Quantum Max Cut on a fan of 5 triangles

On 7 qubits, hᵢⱼ = (1 − SWAPᵢⱼ)/2 projects on a singlet. Bound the top eigenvalue λ of Σ hᵢⱼ over the 11 edges 1–2, 1–7, 2–3, 2–7, 3–4, 3–7, 4–5, 4–7, 5–6, 5–7, 6–7.

Bounds are rounded outwards (lower ones down, upper ones up). Percentages come from the printed bounds, and the share of λ that the matching achieves is rounded down.

Any state's score bounds λ from below. A maximum cut, {1,3,5,7} | {2,4,6}, misses 1–7, 3–7, 5–7, and scores 8/2 as a product state. Singlets on the matching 1–7, 3–4, 5–6 leave 1/4 on the other edges, and score 3 + 8/4 = 5.

From above, a star of d edges has Σh ≤ (d+1)/2, so the positive parts of 2⟨h⟩ − 1 form a fractional matching. Its dual, yᵢ + yⱼ ≥ 1 with y = 1/2 on every vertex, gives λ ≤ (11 + 3.5)/2 = 7.25.

Squares of Hermitian operators are nonnegative, and expand by h² = h and {hᵢⱼ, hᵢₖ} = (hᵢⱼ + hᵢₖ − hⱼₖ)/2. Images are under (1 6)(2 5)(3 4).
  (10 − 6h₁₂ − 7h₂₃ − 3h₂₇)² = 100 − 54h₁₂ − 59.5h₂₃ − 31.5h₂₇ − 21h₁₃ − 9h₁₇ − 10.5h₃₇, weight 6, 2 images
  (6 − 4h₂₃ − 3(h₃₄ + h₃₇))² = 36 − 20h₂₃ − 16.5(h₃₄ + h₃₇) − 6(h₂₄ + h₂₇) − 4.5h₄₇, weight 23, 2 images
  (7 − 3(h₁₇ + h₃₇ + h₄₇ + h₆₇))² = 49 − 19.5(h₁₇ + h₃₇ + h₄₇ + h₆₇) − 4.5(h₁₃ + h₁₄ + h₁₆ + h₃₄ + h₃₆ + h₄₆), weight 14
  (3 − 2(h₁₂ + h₁₇ + h₂₇))² = 9 − 6(h₁₂ + h₁₇ + h₂₇), weight 82, 2 images
The weighted sum is ≥ 0, with constant 2×6×100 + 2×23×36 + 14×49 + 2×82×9 = 5018. Dropping non-edges, each coefficient of −h should reach 819:
  1–2, 5–6: 6×54 + 82×6 = 816, short by 3 each
  1–7, 6–7: 6×9 + 14×19.5 + 82×6 = 819
  2–3, 4–5: 6×59.5 + 23×20 = 817, short by 2 each
  2–7, 5–7: 6×31.5 + 23×6 + 82×6 = 819
  3–4: 2×23×16.5 + 14×4.5 = 822
  3–7, 4–7: 6×10.5 + 23×16.5 + 23×4.5 + 14×19.5 = 819
Since h ≤ 1, λ ≤ (5018 + 10)/819 < 6.1392.

Diagonalization certifies 5.75199 ≤ λ ≤ 5.75200. Measured from the lower end, the stars are 26% off and these squares 6.7%. At level k of a hierarchy, a semidefinite program finds the best sum of squares of degree-k polynomials in Paulis or swaps:
  Pauli level 1 (12 moments): λ ≤ 7.3699, 28% off
  swap level 1 (69 moments): λ ≤ 5.8238, 1.2% off
  Pauli level 2 (69 moments): λ ≤ 5.7708, 0.33% off
  swap level 2 (125 moments, 0.5 s): λ ≤ 5.75200, <0.001% off

Uncertified ⟨h⟩ at swap level 1 (in brackets, the top eigenstate), for one edge of each symmetry class: 0.65 (0.63) on 1–2, 0.62 (0.61) on 1–7, 0.77 (0.79) on 2–3, 0.20 (0.19) on 2–7, 0.53 (0.41) on 3–4, 0.41 (0.45) on 3–7. The relaxation puts 7.594 on the 21 pairs within {1…7}, where a total spin ≥ 1/2 allows (7 − 1)(7 + 3)/8 = 7.5. That constraint alone gives 5.8035, closing 28% of the gap.

Total spin 7/2 scores 0. For each lower total spin S, the top eigenvalue, and its bound from swap level 1 with ⟨hS²⟩ = S(S+1)⟨h⟩ imposed:
  S = 5/2, irrep [6,1], dimension 7 − 1 = 6: 3.5; bound 3.501
  S = 3/2, irrep [5,2], dimension 21 − 7 = 14: x/2 ≈ 4.866, where x² − 16x + 61 = 0; bound 4.867
  S = 1/2, irrep [4,3], dimension 35 − 21 = 14: 5.752; bound 5.771
Only S = 1/2 has a bound reaching λ.

By the printed squares alone, the matching achieves 5/6.1392 ≥ 81.4% of λ.